A particle in a polyiamond of 43 triangles

·· ·· ·· ▲A ·· ·· ·· ·· ·· ·· ··
·· ·· ▲B ▼C ▲D ▼E ▲F ▼G ▲H ▼I ··
·· ▲J ▼K ▲L ▼M ▲N ▼O ▲P ▼Q ▲R ▼S
▲T ▼U ▲V ▼W ▲X ▼Y ▲Z ▼a ▲b ▼c ··
▼d ▲e ▼f ▲g ▼h ▲i ▼j ▲k ▼l ▲m ··
·· ·· ·· ▼n ·· ▼o ·· ▼p ▲q ·· ··

These equilateral triangles of side 1 are joined along their common edges. Bound the lowest eigenvalue λ₁ of the continuum −∇² with hard walls. How much must be known about the higher levels?

Bounds are rounded outwards (lower ones down, upper ones up), and the tabulated levels μ are rounded down and Ritz values up. Gaps come from the printed bounds.

The area is 43√3/4, so Faber–Krahn gives λ₁ ≥ 0.9757. Along the three lattice directions, chord lengths ℓ are at most (6, 5, 5) in N, Y, Z and j; (6, 5, 4) in M and k; (5, 5, 4) in O, P, X, a, h and i. Each chord costs at least π²/ℓ², |∇ψ|² is 2/3 of the three squared derivatives' sum, and no triangle, listed or not, has a smaller Σ1/ℓ² than the first, so λ₁ ≥ (2π²/3)(1/36 + 1/25 + 1/25) ≥ 0.7091.

Crouzeix–Raviart functions are linear on each triangle and match only at edge midpoints. Their lowest level μ obeys μu = 16u − 4s, where s sums u over the other edges of an edge's two triangles. By Collatz–Wielandt, the largest s/u for any positive u on the 53 inner edges bounds μ from below:

edge | u | s | s/u ≤
AC | 16 | 22 + 37 = 59 | 3.688
BC | 22 | 16 + 29 + 37 = 82 | 3.728
BK | 29 | 22 + 30 + 56 = 108 | 3.725
CD | 37 | 16 + 22 + 36 + 63 = 137 | 3.703
DE | 36 | 37 + 63 + 35 = 135 | 3.750
DM | 63 | 37 + 36 + 75 + 85 = 233 | 3.699
EF | 35 | 36 + 32 + 61 = 129 | 3.686
FG | 32 | 35 + 61 + 23 = 119 | 3.719
FO | 61 | 35 + 32 + 85 + 76 = 228 | 3.738
GH | 23 | 32 + 16 + 37 = 85 | 3.696
HI | 16 | 23 + 37 = 60 | 3.750
HQ | 37 | 23 + 16 + 61 + 38 = 138 | 3.730
JK | 30 | 29 + 26 + 56 = 111 | 3.700
JU | 26 | 30 + 22 + 44 = 96 | 3.693
KL | 56 | 29 + 30 + 75 + 76 = 210 | 3.750
LM | 75 | 63 + 56 + 76 + 85 = 280 | 3.734
LW | 76 | 56 + 75 + 68 + 85 = 284 | 3.737
MN | 85 | 63 + 75 + 85 + 96 = 319 | 3.753
NO | 85 | 61 + 85 + 96 + 76 = 318 | 3.742
NY | 96 | 85 + 85 + 95 + 95 = 360 | 3.750
OP | 76 | 61 + 85 + 61 + 76 = 283 | 3.724
PQ | 61 | 37 + 76 + 76 + 38 = 227 | 3.722
Pa | 76 | 76 + 61 + 84 + 64 = 285 | 3.750
QR | 38 | 37 + 61 + 17 + 25 = 140 | 3.685
RS | 17 | 38 + 25 = 63 | 3.706
Rc | 25 | 38 + 17 + 36 = 91 | 3.640
TU | 22 | 26 + 9 + 44 = 79 | 3.591
Td | 9 | 22 + 10 = 32 | 3.556
UV | 44 | 26 + 22 + 68 + 49 = 165 | 3.750
VW | 68 | 76 + 44 + 49 + 85 = 254 | 3.736
Vf | 49 | 44 + 68 + 28 + 43 = 183 | 3.735
WX | 85 | 76 + 68 + 95 + 80 = 319 | 3.753
XY | 95 | 96 + 85 + 80 + 95 = 356 | 3.748
Xh | 80 | 85 + 95 + 57 + 63 = 300 | 3.750
YZ | 95 | 96 + 95 + 84 + 80 = 355 | 3.737
Za | 84 | 76 + 95 + 80 + 64 = 315 | 3.750
Zj | 80 | 95 + 84 + 63 + 57 = 299 | 3.738
ab | 64 | 76 + 84 + 36 + 44 = 240 | 3.750
bc | 36 | 25 + 64 + 44 = 133 | 3.695
bl | 44 | 64 + 36 + 41 + 23 = 164 | 3.728
de | 10 | 9 + 28 = 37 | 3.700
ef | 28 | 49 + 10 + 43 = 102 | 3.643
fg | 43 | 49 + 28 + 57 + 27 = 161 | 3.745
gh | 57 | 80 + 43 + 27 + 63 = 213 | 3.737
gn | 27 | 43 + 57 = 100 | 3.704
hi | 63 | 80 + 57 + 63 + 34 = 234 | 3.715
ij | 63 | 80 + 63 + 34 + 57 = 234 | 3.715
io | 34 | 63 + 63 = 126 | 3.706
jk | 57 | 80 + 63 + 41 + 29 = 213 | 3.737
kl | 41 | 44 + 57 + 29 + 23 = 153 | 3.732
kp | 29 | 57 + 41 + 8 = 106 | 3.656
lm | 23 | 44 + 41 = 85 | 3.696
pq | 8 | 29 | 3.625

So μ ≥ 16 − 4×319/85 = 84/85, from MN and WX. Liu's bound 1/λ₁ ≤ 1/μ + (0.1893h)² allows for what such functions miss on triangles of side h. With h = 1 it gives λ₁ ≥ 0.9544. From above, take a continuous piecewise linear ψ with these values on the lattice with h = 1/2, where dots lie on the wall:

                 ·
               ·   ·
             ·   2   ·   ·   ·   ·   ·   ·   ·
           ·   4   6   7   7   6   4   2   ·
         ·   6  10  12  13  12  10   6   ·   ·   ·
       ·   6  11  15  17  17  15  11   6   2   ·
     ·   5  11  15  18  19  18  14   9   4   ·
   ·   4   8  13  16  18  17  15  11   5   ·
 ·   2   5   9  12  14  14  13  10   6   ·
   ·   2   4   6   8   9   8   7   5   2   ·
     ·   ·   ·   3   ·   3   ·   2   ·   ·   ·
               ·   ·   ·   ·   ·   0   ·
                 ·       ·       ·   ·   ·

With Σψ² = 6763 and Σψψ′ = 18713 over neighbouring pairs, λ₁ ≤ 32(20289 − 18713)/(20289 + 18713) ≤ 1.294. On finer meshes, the same two methods give:

h | edges | μ | lower | upper | gap/upper | time
1/2 | 235 | 1.154 | 1.142 | 1.285 | 11% | 20 ms
1/4 | 986 | 1.1893 | 1.186 | 1.238 | 4.2% | 30 ms
1/8 | 4036 | 1.202 | 1.201 | 1.222 | 1.7% | 90 ms
1/16 | 16328 | 1.20806 | 1.2078 | 1.2159 | 0.67% | 0.9 s (also bounding λ₂ to λ₅)

The finest mesh also proves λ₂ ≥ ρ = 2.57. For a normalized trial state u of energy Λ < ρ and a field σ with div σ = −Λu, let η² = ∫|σ − ∇u|². Lehmann–Goerisch gives 1/λ₁ ≤ 1/Λ + ρη²/(Λ²(ρ − Λ)).

degree | triangles | η² | lower | upper Λ | gap/upper | time
2 | 172 | 0.015 | 1.194 | 1.2222 | 2.3% | 10 ms
4 | 172 | 0.0038 | 1.2070 | 1.2142 | 0.59% | 20 ms
2 | 312, graded | 0.0020 | 1.2098 | 1.2136 | 0.31% | 20 ms
4 | 452, graded | 1.77×10⁻⁵ | 1.211817 | 1.211851 | 0.0028% | 60 ms

Keep degree 4 without grading, whose lowest Ritz values are 1.2142, 2.587, 3.473 and 4.533. With n states, ρ must bound level n + 1 and exceed the n-th of these.

n | source of ρ | ρ | λ₁ ≥ | gap/1.2142
1 | two equal discs (Krahn–Szegő) | 1.95 | 1.2042 | 0.82%
1 | h = 1/2 | 2.42 | 1.2066 | 0.63%
1 | h = 1/4 | 2.53 | 1.2069 | 0.60%
1 | h = 1/16 | 2.57 | 1.2070 | 0.59%
2 | h = 1/16 | 3.44 | 1.2083 | 0.49%
4 | h = 1/16 | 5.26 | 1.2092 | 0.41%